Raising a lower bound with cutting planes, one fixed square at a time: 8 electrons in 6 orbitals of the guanidinium ion

The guanidinium ion (CH₆N₃⁺, SMILES NC(N)=[NH2+], with its heavy atoms numbered from the left). Bond lengths in Å: N1–C, C–N4 1.33; N1–H5, N1–H6 1.01. We keep 8 electrons in 6 localized RHF/6-31G* orbitals, and freeze the other 24. Filled in the mean field: 1 = σ(N1–H5), 2 = σ(N1–H6), 3 = π(N1–C), 4 = π(C–N4). Empty: 5 = σ*(N1–H5), 6 = σ*(N1–H6).

Let a_p and b_p remove an up and a down electron from orbital p, and E_pq = a_p†a_q + b_p†b_q. Then H = Σ h_pq E_pq + ½ Σ (pq|rs) (E_pq E_rs − δ_qr E_ps) is defined by these rounded integrals, with h_pq = h_qp and (pq|rs) = (qp|rs) = (rs|pq). Any others are set to zero. That can drop small repulsion integrals, apart from their mean field, which we add to h. With that and the rounding, this H is only a model of the active space. Energies are in millihartree.
h11 = −4267, h22 = −4212, h33 = −3837, h44 = −2628, h55 = −3054, h66 = −3004, h12 = −187, h15 = −539, h16 = −1, h25 = −16, h26 = −565, h34 = −15, h56 = 24
(11|11) = 781, (11|22) = 483, (11|33) = 535, (11|44) = 225, (11|55) = 686, (11|66) = 448, (22|22) = 781, (22|33) = 535, (22|44) = 197, (22|55) = 448, (22|66) = 686, (33|33) = 601, (33|44) = 248, (33|55) = 480, (33|66) = 480, (44|44) = 601, (44|55) = 213, (44|66) = 188, (55|55) = 675, (55|66) = 415, (66|66) = 675
(12|12) = 21, (13|13) = 44, (15|15) = 167, (16|16) = 21, (23|23) = 44, (25|25) = 21, (26|26) = 167, (34|34) = 6, (35|35) = 20, (36|36) = 20, (56|56) = 17
(11|12) = 23, (11|15) = 60, (11|16) = −5, (11|25) = 29, (11|26) = 122, (11|34) = −10, (11|56) = −6, (22|12) = 23, (22|15) = 122, (22|16) = 29, (22|25) = −5, (22|26) = 60, (22|34) = −12, (22|56) = −6, (33|12) = 13, (33|15) = 125, (33|16) = −3, (33|25) = −3, (33|26) = 125, (33|34) = −5, (33|56) = −18, (44|12) = −7, (44|15) = 13, (44|16) = −11, (44|25) = −4, (44|26) = 26, (44|34) = −5, (44|56) = −7, (55|12) = 13, (55|16) = −6, (55|25) = 23, (55|26) = 111, (55|34) = −9, (55|56) = −8, (66|12) = 13, (66|15) = 111, (66|16) = 23, (66|25) = −6, (66|34) = −10, (66|56) = −8
(12|15) = 13, (12|16) = 17, (12|25) = 17, (12|26) = 13, (12|34) = −3, (12|56) = 14, (13|14) = −3, (13|23) = 21, (13|24) = −2, (13|35) = 25, (13|36) = 10, (13|45) = −2, (14|23) = −2, (14|35) = −2, (15|25) = −7, (15|26) = 55, (15|34) = −4, (15|56) = −10, (16|25) = 13, (16|26) = −7, (16|34) = −2, (16|56) = 16, (23|24) = −4, (23|35) = 10, (23|36) = 25, (23|46) = −2, (24|36) = −2, (25|34) = −2, (25|56) = 16, (26|34) = −4, (26|56) = −10, (35|36) = 6, (35|45) = −2, (36|46) = −2

E₀ is the lowest energy of this finite-basis H for 8 electrons with total spin 0. ⟨H⟩ is linear in the moments γ_pq = ⟨E_pq⟩ and Γ(pq|rs) = ⟨E_pq E_rs⟩ − δ_qr γ_ps, the spin-free one- and two-electron reduced density matrices (RDMs). As H is real, we can take the state to be real, with γ_pq = γ_qp and Γ(pq|rs) = Γ(rs|pq) = Γ(qp|sr). Minimizing ⟨H⟩ over all values of the moments that meet a chosen set of necessary conditions is a semidefinite program, and gives a lower bound (the variational 2-RDM method, or bootstrap).

Our operators are the excitations E_pq, the triplet excitations M_pq = √6 b_p†a_q, the singlet pairs S_pq = b_q a_p + b_p a_q, the triplet pairs T_pq = √6 a_q a_p, the hole pairs S† and T†, and c_p = √2 a_p and c†. The square roots only clear fractions. Averaging a state over all directions of its spin leaves γ and Γ unchanged, so we always do so, for trial states too. Then γ and Γ determine the averages of our operators' products, through ⟨a_p†a_q⟩ = γ_pq/2, ⟨a_p†b_r†b_s a_q⟩ = [2Γ(pq|rs) + Γ(ps|rq)]/6 and ⟨a_p†a_r†a_s a_q⟩ = [Γ(pq|rs) − Γ(ps|rq)]/6, and the same with a and b exchanged.

The N-representability conditions that we impose are:
- Sum rules, two for the number of electrons and one for the total spin: Σ γ_pp = 8, Σ_r Γ(pq|rr) = 7γ_pq and Σ_r Γ(pr|rq) = −2γ_pq.
- The square O†O has ⟨O†O⟩ ≥ 0 for every real combination O of the operators in a chosen basis, so that their moment matrix ⟨A†B⟩ is positive semidefinite. It has a block for each type of operator, and the constant 1 counts as type E. Complete blocks give the P (S, T), Q (S†, T†) and G (E, M) conditions.

For a cubic operator O, the three-body terms cancel in the anticommutator {O†, O} = O†O + OO†, which we take as its square. So ⟨{O†, O}⟩ ≥ 0 is one more condition on the same moments (Erdahl). Cubic operators in the basis get blocks of their own, with entries ⟨{A†, B}⟩. The blocks Ec and Ma hold the products E_pq c_r (spin 1/2) and M_pq a_r (spin 3/2), and if complete they give the T2 condition. Sc and Ta hold S_pq c_r (spin 1/2) and T_pq a_r (spin 3/2), and give T1. Not all are independent, as S_pq c_r + S_qr c_p + S_rp c_q = 0.

This H is small enough to diagonalize, so we do that first. To make a trial state, we take the main kets of the exact lowest state, and optimize and round their amplitudes. This trial state, which we don't normalize, gives an upper bound. In its kets, pq creates the singlet pair a_p†b_q† + a_q†b_p†, and pp creates a_p†b_p†.
ψ = 1000|11 22 33 44⟩ − 84|11 33 44 66⟩ − 84|22 33 44 55⟩ − 23|15 26 33 44⟩ − 10|11 22 44 55⟩ − 10|11 22 44 66⟩ − 9|12 33 44 55⟩ − 9|12 33 44 66⟩ − 9|16 25 33 44⟩ − 8|11 33 44 55⟩ − 8|22 33 44 66⟩ + 8|33 44 55 66⟩ − 4|11 22 44 56⟩ − 4|15 22 33 44⟩ − 3|11 26 33 44⟩ − 2|16 22 33 44⟩ − |11 22 34 55⟩ − |11 22 34 66⟩ − |15 33 44 66⟩ + |16 33 44 55⟩ + |25 33 44 66⟩ − |26 33 44 55⟩
Its energy is U ≈ −18494.962, and its correlation energy, counted from its first ket, is 33. The orbitals hold 1.98, 1.98, 2.00, 2.00, 0.02 and 0.02 electrons. By the gap we mean U minus the lower bound, and by a gain or loss a rise or fall of the lower bound. We also use E₀ to judge our progress and decide when to stop.

We start with every linear and quadratic operator in the basis. The bound is then −18495.877.

Instead of enlarging the basis, we now add cutting planes: single conditions ⟨{O†, O}⟩ ≥ 0, in which O has up to 6 terms with fixed coefficients. The most violated cut on a few operators is the lowest eigenvector of their moment matrix at the minimizer. We also try 1 − θ times that matrix plus θ times the trial state's, which favours an O that nearly annihilates ψ. The eigenvectors are scaled and rounded to integers.

If the square averages to −v at the minimizer and to s in ψ, then moving the minimizer a fraction v/(v + s) of the way to ψ satisfies the cut. So its gain has the ceiling gap × v/(v + s). At each step we search the cubic operators for small sets that give a violated cut, and shortlist up to ten by cheap estimates that use ψ. We make their cuts for θ = 0, 0.5, 0.8 and 0.95, and discard any that the minimizer satisfies. We try the rest by solving again, and keep the best. Those that we show or work through are picked afterwards: the winner, and a random sample that favours cuts from the same set. Choices are made before rounding, and ties or very near ties are broken arbitrarily. Gains, losses and computed bounds follow from the rounded gaps, so a very small gain or loss shows as zero. Moments, matrix entries, weights and other diagnostics are each rounded from unrounded values, so they can disagree in the last digits, or show as zero when small. Numbers are computed in floating point unless they are called proved. Proved bounds are rounded outwards, and the windows between them come from the printed numbers, as do percentages. By the minimizer we mean the optimal moments, taken near their analytic centre if they aren't unique.

The dual solution is a certificate: it writes ⟨H⟩ as the bound plus nonnegative terms, such as weighted squares. A term's slack is its value in ψ, so the slacks add up to the gap and show where the bound, or ψ, falls short. In a tight certificate, an operator's square can therefore have a large weight only if the operator nearly annihilates ψ. A certificate's split into squares isn't unique, so squares that we quote in different places can come from different splits.

Step 1. The gap is 0.915. We try 26 cuts, and show 7.
Slack in each block or other part of the certificate, leaving out any that rounds to zero: E 0.50, M 0.13, S 0.04, S† 0.07, T† 0.18.
The minimizer has Γ(55|66) = 0.0051 (0.0019 in ψ) and Γ(55|55) = 0.0156 (0.0147 in ψ). For A = M51a5, B = M52a6 and C = M62a5,
⟨{A†, A}⟩ = 3γ55 − Γ(11|55) − 2Γ(15|51) − 3Γ(55|55) = 0.00028
⟨{A†, B}⟩ = Γ(12|56) − Γ(16|52) = −0.00025, ⟨{B†, B}⟩ = 3γ55 − 2Γ(22|55) + Γ(22|66) − Γ(25|52) − Γ(26|62) − 2Γ(55|66) − Γ(56|65) = 0.0007
⟨{A†, C}⟩ = −2Γ(12|65) − Γ(15|62) = 0.0115, ⟨{B†, C}⟩ = −3Γ(56|56) = −0.0127, ⟨{C†, C}⟩ = 3γ66 + Γ(22|55) − 2Γ(22|66) − Γ(25|52) − Γ(26|62) − 2Γ(55|66) − Γ(56|65) = 0.081
In ψ, these entries are 0.001057; −0.000856, 0.00234; 0.008924, −0.0095, 0.08495.
θ | O | ⟨{O†, O}⟩ | in ψ | ceiling | gain
0 | 3A − 3B − C | −0.051 | 0.020 | 0.66 | 0.247
0.5 | 4A − 3B − C | −0.070 | 0.015 | 0.75 | 0.345
0.8 | 6A − 2B − C | −0.089 | 0.0078 | 0.84 | 0.215
0.95 | 8A − B − C | −0.11 | 0.007 | 0.86 | 0.121
0 | 5 E56c2 + 2 E12c2 − 2 E52c6 − E65c2 | −0.091 | 0.057 | 0.56 | 0.079
0.95 | 7 M51a5 − 7 M61a6 − 3 M52a6 − 3 M62a5 | −0.37 | 0.020 | 0.87 | 0.047
0.8 | 4 S56c2 − 2 S25c6 − 2 S55c1 + S66c1 | −0.064 | 0.0069 | 0.83 | 0.095
We keep the square of 4 M51a5 − 3 M52a6 − M62a5. Since M62a5 takes an electron from the nearly empty σ*(N1–H5), and its adjoint puts an electron into the nearly full σ(N1–H6), both nearly annihilate ψ, and its square averages to only 0.085 there.

Step 2. The gap is 0.570. We try 24 cuts, and show 6.
Terms with most slack, taking at most one from each block: the square of M51a5 − 0.75 M52a6 − 0.25 M62a5 with weight 130 has 0.12; the square of E15 + 0.92 E22 + 0.88 E66 − 1.99 + … with weight 110 has 0.10; the square of T15† − 0.29 T26† + 0.14 T12† + 0.11 T25† + … with weight 46 has 0.07.
The minimizer has Γ(66|66) = 0.0154 (0.0147 in ψ). For A = M61a6 and B = M62a5,
⟨{A†, A}⟩ = 3γ66 − Γ(11|66) − 2Γ(16|61) − 3Γ(66|66) = 0.0056
⟨{A†, B}⟩ = Γ(12|65) − Γ(15|62) = −0.0237, ⟨{B†, B}⟩ = 3γ66 + Γ(22|55) − 2Γ(22|66) − Γ(25|52) − Γ(26|62) − 2Γ(55|66) − Γ(56|65) = 0.0845
In ψ, these entries are 0.006398; −0.022883, 0.08495.
θ | O | ⟨{O†, O}⟩ | in ψ | ceiling | gain
0 | 7A + 2B | −0.051 | 0.013 | 0.45 | 0.017
0.95 | 11A + 3B | −0.13 | 0.028 | 0.47 | 0.017
0.8 | 2 M12a6 − M65a6 | −0.0053 | 0.00018 | 0.55 | 0.006
0.5 | 3 M61a6 − M51a5 + M62a5 − M65a6 | −0.019 | 0.0055 | 0.44 | 0.023
0 | 7 M61a6 + 2 M62a5 − 2 M65a6 | −0.072 | 0.020 | 0.45 | 0.026
0.8 | 14 S56c1 − 4 S15c2 − 4 S16c5 − 4 S66c2 + 3 S55c2 + S11c6 | −0.36 | 0.057 | 0.49 | 0.030
We keep the square of 14 S56c1 − 4 S15c2 − 4 S16c5 − 4 S66c2 + 3 S55c2 + S11c6. Since S11c6 takes an electron from the nearly empty σ*(N1–H6), and its adjoint puts an electron into the nearly full σ(N1–H5), both nearly annihilate ψ, and its square averages to only 0.11 there.

Step 3. The gap is 0.540. We try 20 cuts, and show 7.
Slack by part: E 0.23, M 0.04, S 0.03, S† 0.06, T† 0.06, cuts 0.12.
The minimizer has Γ(11|25) = −0.014 (0.000 in ψ; coefficient 58 in ⟨H⟩). For A = M21a5, B = M51a5 and C = M55a6,
⟨{A†, A}⟩ = 3γ22 − 2Γ(11|22) + Γ(11|55) − Γ(12|21) − Γ(15|51) − 2Γ(22|55) − Γ(25|52) = 0.00066
⟨{A†, B}⟩ = 3γ25 − 2Γ(11|25) − Γ(12|51) − 3Γ(25|55) = 0.0009, ⟨{B†, B}⟩ = 3γ55 − Γ(11|55) − 2Γ(15|51) − 3Γ(55|55) = 0.001
⟨{A†, C}⟩ = Γ(12|56) + 2Γ(16|52) = −0.00326, ⟨{B†, C}⟩ = 2Γ(15|56) + Γ(16|55) = 0.0012, ⟨{C†, C}⟩ = 3γ55 − 3Γ(55|55) − Γ(55|66) − 2Γ(56|65) = 0.0029
In ψ, these entries are 0.000785; 0.000112, 0.001057; −0.001316, 0.000136, 0.00242.
θ | O | ⟨{O†, O}⟩ | in ψ | ceiling | gain
0 | 3A − 2B + 2C | −0.038 | 0.0027 | 0.50 | 0.012
0.5 | 3A + 2C − B | −0.031 | 0.0008 | 0.53 | 0.010
0.95 | 5A + 3C − B | −0.070 | 0.0010 | 0.53 | 0.008
0.8 | 3 M12a6 − M22a5 | −0.013 | 0.0011 | 0.50 | 0.005
0 | 3 M21a5 + 2 M55a6 | −0.022 | 0.0010 | 0.52 | 0.005
0.5 | 4 M21a5 + 3 M55a6 + M61a6 | −0.054 | 0.0051 | 0.49 | 0.007
0.95 | 8 S22c6 − 3 S15c2 − S33c6 + S56c2 | −0.16 | 0.018 | 0.49 | 0.007
We keep the square of 3 M21a5 − 2 M51a5 + 2 M55a6.

Step 4. The gap is 0.528. We try 21 cuts, and show 7.
The minimizer has Γ(66|66) = 0.0152 (0.0147 in ψ) and Γ(12|56) = −0.0005 (−0.0010 in ψ; coefficient 28 in ⟨H⟩). For A = M61a6, B = M52a6 and C = M62a5,
⟨{A†, A}⟩ = 3γ66 − Γ(11|66) − 2Γ(16|61) − 3Γ(66|66) = 0.00633
⟨{A†, B}⟩ = −2Γ(12|56) − Γ(16|52) = 0.0011, ⟨{B†, B}⟩ = 3γ55 − 2Γ(22|55) + Γ(22|66) − Γ(25|52) − Γ(26|62) − 2Γ(55|66) − Γ(56|65) = 0.00185
⟨{A†, C}⟩ = Γ(12|65) − Γ(15|62) = −0.02364, ⟨{B†, C}⟩ = −3Γ(56|56) = −0.0092, ⟨{C†, C}⟩ = 3γ66 + Γ(22|55) − 2Γ(22|66) − Γ(25|52) − Γ(26|62) − 2Γ(55|66) − Γ(56|65) = 0.0846
In ψ, these entries are 0.0064; 0.00217, 0.00234; −0.02288, −0.0095, 0.08495.
θ | O | ⟨{O†, O}⟩ | in ψ | ceiling | gain
0 | 3A + 2B + C | −0.016 | 0.0027 | 0.45 | 0.026
0.8 | 6A + 3B + 2C | −0.055 | 0.0063 | 0.47 | 0.030
0.95 | 13A + 5B + 4C | −0.21 | 0.022 | 0.48 | 0.023
0 | 8 M12a6 + 5 M22a5 + 2 M21a6 | −0.11 | 0.026 | 0.43 | 0.016
0.8 | 7 M65a6 − 6 M61a6 − 3 M52a6 − 2 M62a5 + M21a6 | −0.21 | 0.009 | 0.51 | 0.035
0.8 | 6 M61a6 + 3 M52a6 + 2 M62a5 − M65a6 | −0.071 | 0.0075 | 0.48 | 0.043
0 | 2 S16c2 − 2 S26c5 − 2 S55c1 + 2 S56c2 + S66c1 | −0.033 | 0.0072 | 0.43 | 0.020
We keep the square of 6 M61a6 + 3 M52a6 + 2 M62a5 − M65a6.

Step 5. The gap is 0.485. We try 26 cuts, and show 7.
The minimizer has Γ(16|22) = −0.015 (−0.008 in ψ; coefficient 58 in ⟨H⟩). For A = M11a2, B = M62a6, C = M12a6 and D = M21a6,
⟨{A†, A}⟩ = 3γ11 − 3Γ(11|11) − Γ(11|22) − 2Γ(12|21) = 0.0011
⟨{A†, B}⟩ = Γ(11|66) + 2Γ(16|61) = −0.0027, ⟨{B†, B}⟩ = 3γ66 − Γ(22|66) − 2Γ(26|62) − 3Γ(66|66) = 0.0008
⟨{A†, C}⟩ = 3Γ(11|16) + Γ(12|26) − Γ(16|22) = 0.0009, ⟨{B†, C}⟩ = 3γ16 − Γ(12|26) − 2Γ(16|22) − 3Γ(16|66) = 0.0003, ⟨{C†, C}⟩ = 3γ11 − 2Γ(11|22) − 2Γ(11|66) − Γ(12|21) − Γ(16|61) + Γ(22|66) − Γ(26|62) = 0.0002
⟨{A†, D}⟩ = −3Γ(12|62) = 0.003, ⟨{B†, D}⟩ = −3Γ(12|62) = 0.003, ⟨{C†, D}⟩ = −3Γ(12|12) = −0.007, ⟨{D†, D}⟩ = 3γ22 − 2Γ(11|22) + Γ(11|66) − Γ(12|21) − Γ(16|61) − 2Γ(22|66) − Γ(26|62) = 0.08
In ψ, these entries are 0.00244; −0.001458, 0.00108; −0.000224, −0.00009, 0.00076; 0.0015, 0.00149, −0.00793, 0.0834.
θ | O | ⟨{O†, O}⟩ | in ψ | ceiling | gain
0 | 5A + 5B − 4C − D | −0.17 | 0.030 | 0.41 | 0.022
0.5 | 6B + 5A − 5C − D | −0.22 | 0.019 | 0.45 | 0.027
0.8 | 7B − 6C + 5A − D | −0.27 | 0.013 | 0.46 | 0.029
0.95 | 8C − 6B − 4A + D | −0.25 | 0.006 | 0.47 | 0.031
0 | 7 M55a6 + 5 M51a5 − 4 M11a6 − 4 M22a6 − 2 M12a5 − M62a5 | −0.24 | 0.033 | 0.43 | 0.019
0 | 7 S15c2 − 6 S25c1 − 6 S25c6 + 6 S56c2 − 2 S11c6 + S66c1 | −0.34 | 0.10 | 0.37 | 0.017
0.95 | 6 S25c6 + S55c1 | −0.036 | 0.0051 | 0.42 | 0.009
We keep the square of 8 M12a6 − 6 M62a6 − 4 M11a2 + M21a6.

Step 6. The gap is 0.454. We try 26 cuts, and show 8.
The minimizer has Γ(55|66) = 0.0038 (0.0019 in ψ) and Γ(16|52) = −0.0006 (−0.0002 in ψ; coefficient 26 in ⟨H⟩). For A = M55a6, B = M21a5 and C = M12a5,
⟨{A†, A}⟩ = 3γ55 − 3Γ(55|55) − Γ(55|66) − 2Γ(56|65) = 0.00244
⟨{A†, B}⟩ = Γ(12|56) + 2Γ(16|52) = −0.00217, ⟨{B†, B}⟩ = 3γ22 − 2Γ(11|22) + Γ(11|55) − Γ(12|21) − Γ(15|51) − 2Γ(22|55) − Γ(25|52) = 0.0008
⟨{A†, C}⟩ = Γ(12|65) + 2Γ(15|62) = 0.0140, ⟨{B†, C}⟩ = −3Γ(12|12) = −0.0064, ⟨{C†, C}⟩ = 3γ11 − 2Γ(11|22) − 2Γ(11|55) − Γ(12|21) − Γ(15|51) + Γ(22|55) − Γ(25|52) = 0.08
In ψ, these entries are 0.00242; −0.001316, 0.000785; 0.01396, −0.00793, 0.0834.
θ | O | ⟨{O†, O}⟩ | in ψ | ceiling | gain
0 | 8A + 7B − C | −0.10 | 0.017 | 0.39 | 0.023
0.5 | 9A + 8B − C | −0.13 | 0.016 | 0.40 | 0.025
0.8 | 11B + 11A − C | −0.22 | 0.020 | 0.42 | 0.023
0.95 | 5B + 3A | −0.023 | 0.0019 | 0.42 | 0.010
0.95 | 27 M21a5 + 14 M55a6 − 11 M21a2 + 10 M51a5 − 3 M11a6 − M12a5 | −1.6 | 0.05 | 0.44 | 0.015
0.95 | 7 M21a5 + 4 M55a6 − M21a2 | −0.057 | 0.0017 | 0.44 | 0.013
0.95 | 5 M12a6 − 3 M65a6 | −0.042 | 0.0012 | 0.44 | 0.020
0.8 | 5 S25c6 + S22c6 + S55c1 | −0.020 | 0.0047 | 0.37 | 0.009
We keep the square of 9 M55a6 + 8 M21a5 − M12a5.

Step 7. The gap is 0.429. We try 25 cuts, and show 7.
The minimizer has γ66 = 0.0167 (0.0163 in ψ) and Γ(16|16) = −0.011 (−0.016 in ψ; coefficient 21 in ⟨H⟩). For A = S66c3, B = S55c3, C = S22c3 and D = S11c3,
⟨{A†, A}⟩ = 8 − 4γ33 − 8γ66 + 4Γ(33|66) + 4Γ(66|66) = 0.05767
⟨{A†, B}⟩ = 4Γ(56|56) = 0.01038, ⟨{B†, B}⟩ = 8 − 4γ33 − 8γ55 + 4Γ(33|55) + 4Γ(55|55) = 0.06043
⟨{A†, C}⟩ = 4Γ(26|26) = −0.6722, ⟨{B†, C}⟩ = 4Γ(25|25) = −0.0524, ⟨{C†, C}⟩ = 8 − 8γ22 − 4γ33 + 4Γ(22|22) + 4Γ(22|33) = 7.927
⟨{A†, D}⟩ = 4Γ(16|16) = −0.0425, ⟨{B†, D}⟩ = 4Γ(15|15) = −0.6756, ⟨{C†, D}⟩ = 4Γ(12|12) = 0.008, ⟨{D†, D}⟩ = 8 − 8γ11 − 4γ33 + 4Γ(11|11) + 4Γ(11|33) = 7.924
In ψ, these entries are 0.058646; 0.012655, 0.058646; −0.66629, −0.0635, 7.926; −0.06346, −0.6663, 0.0106, 7.926.
θ | O | ⟨{O†, O}⟩ | in ψ | ceiling | gain
0 | 38A − 25B + 3C − 2D | −2.2 | 0.83 | 0.31 | 0.026
0.5 | 40A − 32B + 3C − 2D | −0.42 | 1.6 | 0.089 | 0.000
0.8 | 40A − 36B − 3D + 3C | −2.5 | 1.0 | 0.31 | 0.020
0.95 | 13B − 13A + D − C | −0.29 | 0.029 | 0.39 | 0.022
0 | 6 M11a2 − 4 M21a5 + M51a6 | −0.069 | 0.011 | 0.37 | 0.009
0 | 3 M12a6 + 3 M21a2 + 3 M22a5 − 3 M51a5 + M21a6 | −0.052 | 0.012 | 0.35 | 0.016
0.8 | 13 M51a5 − 9 M21a2 − 4 M22a5 − M21a6 | −0.21 | 0.031 | 0.37 | 0.006
We keep the square of 38 S66c3 − 25 S55c3 + 3 S22c3 − 2 S11c3. To see why S55c3 and S11c3 go together, note that S55c3|22 33 44 55⟩ = S11c3|11 22 33 44⟩. These kets have amplitudes −84 and 1000 in ψ, so they cancel in S55c3 + 0.084 S11c3. Its square averages to 0.0026 in ψ, against 0.059 for S55c3 alone.

Step 8. The gap is 0.403. We try 21 cuts, and show 6.
Slack by part: E 0.152, M 0.046, S 0.021, S† 0.044, T† 0.031, cuts 0.109.
Terms with most slack: the square of E15 + 0.71 E26 + 0.23 E22 − 1.06 + … with weight 320 has 0.06; the square of M51a5 − 0.75 M52a6 − 0.25 M62a5 with weight 54 has 0.05.
For A = M22a6 and B = M11a6,
⟨{A†, A}⟩ = 3γ22 − 3Γ(22|22) − Γ(22|66) − 2Γ(26|62) = 0.00078
⟨{A†, B}⟩ = −Γ(11|22) − 2Γ(12|21) = −0.00334, ⟨{B†, B}⟩ = 3γ11 − 3Γ(11|11) − Γ(11|66) − 2Γ(16|61) = 0.00697
In ψ, these entries are 0.00192; −0.0034, 0.0073.
θ | O | ⟨{O†, O}⟩ | in ψ | ceiling | gain
0 | 2A + B | −0.0033 | 0.0014 | 0.283 | 0.013
0.8 | 6 M11a2 − 3 M21a5 + M51a6 | −0.092 | 0.0076 | 0.37 | 0.019
0.8 | 4 M11a2 − 2 M21a5 + M51a6 + M52a5 | −0.049 | 0.0047 | 0.37 | 0.019
0.95 | 3 M62a6 + 2 M11a2 − M21a5 | −0.016 | 0.0022 | 0.35 | 0.007
0 | 6 M21a2 − M62a5 | −0.039 | 0.0031 | 0.37 | 0.021
0 | 4 S15c6 − 4 S16c5 + 3 S22c6 − S55c2 | −0.094 | 0.018 | 0.34 | 0.012
We keep the square of 6 M21a2 − M62a5.

Step 9. The gap is 0.382. We try 26 cuts, and show 7.
The minimizer has γ66 = 0.0169 (0.0163 in ψ) and Γ(12|56) = −0.00069 (−0.00101 in ψ; coefficient 28 in ⟨H⟩). For A = S56c2, B = S55c1 and C = S66c1,
⟨{A†, A}⟩ = 4 − 2γ22 − 2γ55 − 2γ66 + Γ(22|55) + Γ(22|66) + 2Γ(55|66) + 2Γ(56|65) = 0.00463
⟨{A†, B}⟩ = 2Γ(12|56) = −0.001387, ⟨{B†, B}⟩ = 8 − 4γ11 − 8γ55 + 4Γ(11|55) + 4Γ(55|55) = 0.002276
⟨{A†, C}⟩ = 2Γ(12|65) = −0.022163, ⟨{B†, C}⟩ = 4Γ(56|56) = 0.012293, ⟨{C†, C}⟩ = 8 − 4γ11 − 8γ66 + 4Γ(11|66) + 4Γ(66|66) = 0.11304
In ψ, these entries are 0.00418; −0.00202, 0.0031; −0.02121, 0.01265, 0.1133.
θ | O | ⟨{O†, O}⟩ | in ψ | ceiling | gain
0 | 7A − 5B + 2C | −0.033 | 0.030 | 0.200 | 0.011
0.5 | 4A − 2B + C | −0.0081 | 0.0046 | 0.244 | 0.010
0.8 | 9A − 3B + 2C | −0.023 | 0.013 | 0.244 | 0.004
0.95 | 14A − 3B + 3C | −0.021 | 0.027 | 0.167 | 0.001
0.8 | 13 M21a5 − 7 M11a2 − 4 M52a5 − 2 M51a6 + M12a5 | −0.29 | 0.024 | 0.35 | 0.008
0.8 | 12 M11a2 − 6 M22a5 − 5 M21a5 + 4 M52a5 + 3 M51a6 − 2 M21a6 | −0.32 | 0.024 | 0.36 | 0.013
0.95 | 6 M11a2 − 2 M21a5 + M51a6 | −0.027 | 0.0053 | 0.32 | 0.007
We keep the square of 12 M11a2 − 6 M22a5 − 5 M21a5 + 4 M52a5 + 3 M51a6 − 2 M21a6.

Step 10. The gap is 0.369. We try 22 cuts, and show 7.
The minimizer has Γ(55|66) = 0.0028 (0.0019 in ψ) and Γ(12|56) = −0.00070 (−0.00101 in ψ; coefficient 28 in ⟨H⟩). For A = M52a5, B = M61a5, C = M51a6 and D = M52a6,
⟨{A†, A}⟩ = 3γ55 − Γ(22|55) − 2Γ(25|52) − 3Γ(55|55) = 0.00627
⟨{A†, B}⟩ = −2Γ(12|56) − Γ(16|52) = 0.00165, ⟨{B†, B}⟩ = 3γ66 + Γ(11|55) − 2Γ(11|66) − Γ(15|51) − Γ(16|61) − 2Γ(55|66) − Γ(56|65) = 0.0016
⟨{A†, C}⟩ = Γ(12|65) − Γ(15|62) = −0.0232, ⟨{B†, C}⟩ = −3Γ(56|56) = −0.0095, ⟨{C†, C}⟩ = 3γ55 − 2Γ(11|55) + Γ(11|66) − Γ(15|51) − Γ(16|61) − 2Γ(55|66) − Γ(56|65) = 0.0852
⟨{A†, D}⟩ = Γ(22|56) − Γ(25|62) − 3Γ(55|56) = 0.0007, ⟨{B†, D}⟩ = 0, ⟨{C†, D}⟩ = −2Γ(12|55) + Γ(12|66) − Γ(15|52) − Γ(16|62) = 0.0008, ⟨{D†, D}⟩ = 3γ55 − 2Γ(22|55) + Γ(22|66) − Γ(25|52) − Γ(26|62) − 2Γ(55|66) − Γ(56|65) = 0.002
In ψ, these entries are 0.00644; 0.002172, 0.00232; −0.022883, −0.00949, 0.08491; 0.00028, 0, −0.00003, 0.00234.
θ | O | ⟨{O†, O}⟩ | in ψ | ceiling | gain
0 | 3A + 2B + C − D | −0.013 | 0.0037 | 0.287 | 0.031
0.5 | 6A + 3B + 2C − D | −0.040 | 0.0066 | 0.32 | 0.033
0.95 | 13A + 5B + 4C − 2D | −0.16 | 0.023 | 0.32 | 0.031
0 | 8 M12a6 + 6 M21a2 + M21a6 − M62a5 | −0.11 | 0.011 | 0.34 | 0.006
0 | 4 M12a6 + 2 M22a5 + M21a6 | −0.014 | 0.0044 | 0.281 | 0.013
0.5 | 4 S56c2 − 2 S55c1 + S66c1 | −0.010 | 0.0046 | 0.253 | 0.017
0.95 | 14 S56c1 − 4 S66c2 + 3 S55c2 | −0.048 | 0.032 | 0.221 | 0.005
We keep the square of 6 M52a5 + 3 M61a5 + 2 M51a6 − M52a6.

Step 11. The gap is 0.336. We try 22 cuts, and show 8.
The minimizer has Γ(55|66) = 0.0033 (0.0019 in ψ) and Γ(16|52) = −0.00039 (−0.00015 in ψ; coefficient 26 in ⟨H⟩). For A = M12a6, B = M65a6 and C = M51a6,
⟨{A†, A}⟩ = 3γ11 − 2Γ(11|22) − 2Γ(11|66) − Γ(12|21) − Γ(16|61) + Γ(22|66) − Γ(26|62) = 0.00042
⟨{A†, B}⟩ = −Γ(12|56) − 2Γ(16|52) = 0.00171, ⟨{B†, B}⟩ = 3γ66 − Γ(55|66) − 2Γ(56|65) − 3Γ(66|66) = 0.0021
⟨{A†, C}⟩ = −3Γ(12|15) = 0.0030, ⟨{B†, C}⟩ = −3Γ(15|65) = −0.003, ⟨{C†, C}⟩ = 3γ55 − 2Γ(11|55) + Γ(11|66) − Γ(15|51) − Γ(16|61) − 2Γ(55|66) − Γ(56|65) = 0.08
In ψ, these entries are 0.0007614; 0.001316, 0.002402; 0.0005, −0.00127, 0.085.
θ | O | ⟨{O†, O}⟩ | in ψ | ceiling | gain
0 | 12A − 8B − C | −0.17 | 0.063 | 0.245 | 0.014
0.5 | 18A − 11B − C | −0.38 | 0.055 | 0.294 | 0.016
0.8 | 29A − 17B − C | −0.92 | 0.050 | 0.32 | 0.015
0.95 | 40A − 23B − C | −1.7 | 0.05 | 0.33 | 0.013
0.5 | 8 M21a2 + 6 M11a6 − 6 M61a6 + 5 M12a6 − 3 M62a5 + 2 M12a5 | −0.31 | 0.046 | 0.293 | 0.007
0.95 | 5 M21a5 + 3 M55a6 | −0.0095 | 0.0019 | 0.280 | 0.007
0 | 3 S16c2 + 3 S16c5 − 3 S56c1 + 3 S66c2 + 2 S11c5 − S55c2 | −0.045 | 0.024 | 0.219 | 0.010
0 | 10 S66c2 − 9 S56c1 + 8 S16c2 + 8 S16c5 − 3 S55c2 + S22c5 | −0.28 | 0.22 | 0.188 | 0.008
We keep the square of 18 M12a6 − 11 M65a6 − M51a6.

Steps 12 to 17, showing only what we keep:
step | gap | θ | O | ⟨{O†, O}⟩ | in ψ | ceiling | gain
12 | 0.320 | 0 | 2 M11a5 + M22a5 | −0.0028 | 0.0014 | 0.213 | 0.020
13 | 0.300 | 0.8 | 8 S26c5 + 6 S16c5 + 3 S55c1 + 2 S11c5 − 2 S66c1 | −0.091 | 0.014 | 0.260 | 0.010
14 | 0.290 | 0.5 | 12 M13a5 − 12 M32a6 − 3 M23a6 − 2 M31a6 + M51a3 | −0.15 | 0.076 | 0.192 | 0.009
15 | 0.281 | 0 | 5 M11a2 + 5 M62a6 + 4 M21a5 − 4 M55a6 + M12a5 | −0.044 | 0.015 | 0.210 | 0.007
16 | 0.274 | 0.5 | 7 S16c5 − 4 S56c2 + 3 S55c1 + 2 S11c5 + S16c2 − S66c1 | −0.023 | 0.018 | 0.154 | 0.006
17 | 0.268 | 0.8 | 13 M61a6 + 5 M52a6 + 4 M22a6 + 4 M62a5 − 2 M55a6 − 2 M61a5 | −0.089 | 0.022 | 0.215 | 0.005

With 17 cuts, the bound is −18495.225 and the gap is 0.263. We stop here to keep the program small. These are the cuts' weights in the final certificate, and what each is now worth:
step | gain when added | weight now | loss if removed now
1 | 0.345 | 0 | 0.000
2 | 0.030 | 0 | 0.000
3 | 0.012 | 2.3 | 0.028
4 | 0.043 | 1.8 | 0.043
5 | 0.031 | 0.25 | 0.026
6 | 0.025 | 0.45 | 0.032
7 | 0.026 | 0.013 | 0.024
8 | 0.021 | 1.3 | 0.031
9 | 0.013 | 0.10 | 0.023
10 | 0.033 | 2.0 | 0.072
11 | 0.016 | 0.20 | 0.050
12 | 0.020 | 0 | 0.000
13 | 0.010 | 0.048 | 0.001
14 | 0.009 | 0.16 | 0.016
15 | 0.007 | 0.31 | 0.010
16 | 0.006 | 0.49 | 0.007
17 | 0.005 | 0.11 | 0.005
Putting the cuts' terms into the basis instead (40 more operators), so that the solver can choose the coefficients, leaves a gap of 0.154.

For comparison, we can always take the most violated cut that we find, with θ = 0. To offset the factors √6, we divide the violations in blocks Ma and Ta by 1.5 before comparing them. That gives these cuts and gaps: 5 S22c6 − 3 S15c2 + 3 S25c1 − S33c6 → 0.883; 2 S56c1 − 2 S66c2 − S15c6 + S55c2 → 0.696; 4 S15c2 − 4 S25c1 − 2 S55c1 + 2 S66c2 − S11c6 → 0.675; 5 S56c1 + 4 S11c5 − 4 S16c5 − 2 S26c1 − S33c5 + S55c2 → 0.649; 7 S16c2 + 5 S16c5 + 5 S66c2 + 3 S11c5 − S55c2 → 0.625; 5 M52a6 − 4 M22a5 − 4 M51a5 − 4 M65a6 − 2 M21a6 + M62a5 → 0.591; 2 M51a5 − 2 M61a6 − M52a6 + M61a5 − M62a5 → 0.554; 7 S26c5 + 6 S11c5 + 4 S16c2 + 4 S55c1 − 2 S66c1 − S33c5 → 0.543; 8 S55c1 − 8 S56c2 − 7 S15c2 + 7 S25c1 − 3 S66c1 + 2 S11c6 → 0.535; 6 S16c5 − 4 S15c6 + 2 S11c5 + S55c2 → 0.524. After as many cuts, the search above had 0.336.

Completing every cubic block would leave a gap of 0.022.

The sum-of-squares certificate for the conditions that we chose, rounded to rational numbers and verified in exact arithmetic, proves E₀ ≥ −18495.226.

With the trial state, we have proved −18495.226 ≤ E₀ ≤ −18494.962, a window of 0.264, or 0.80% of ψ's correlation energy. Our earlier diagonalization gave E₀ ≈ −18494.983, so the lower bound is off by 0.243 and the upper by 0.021.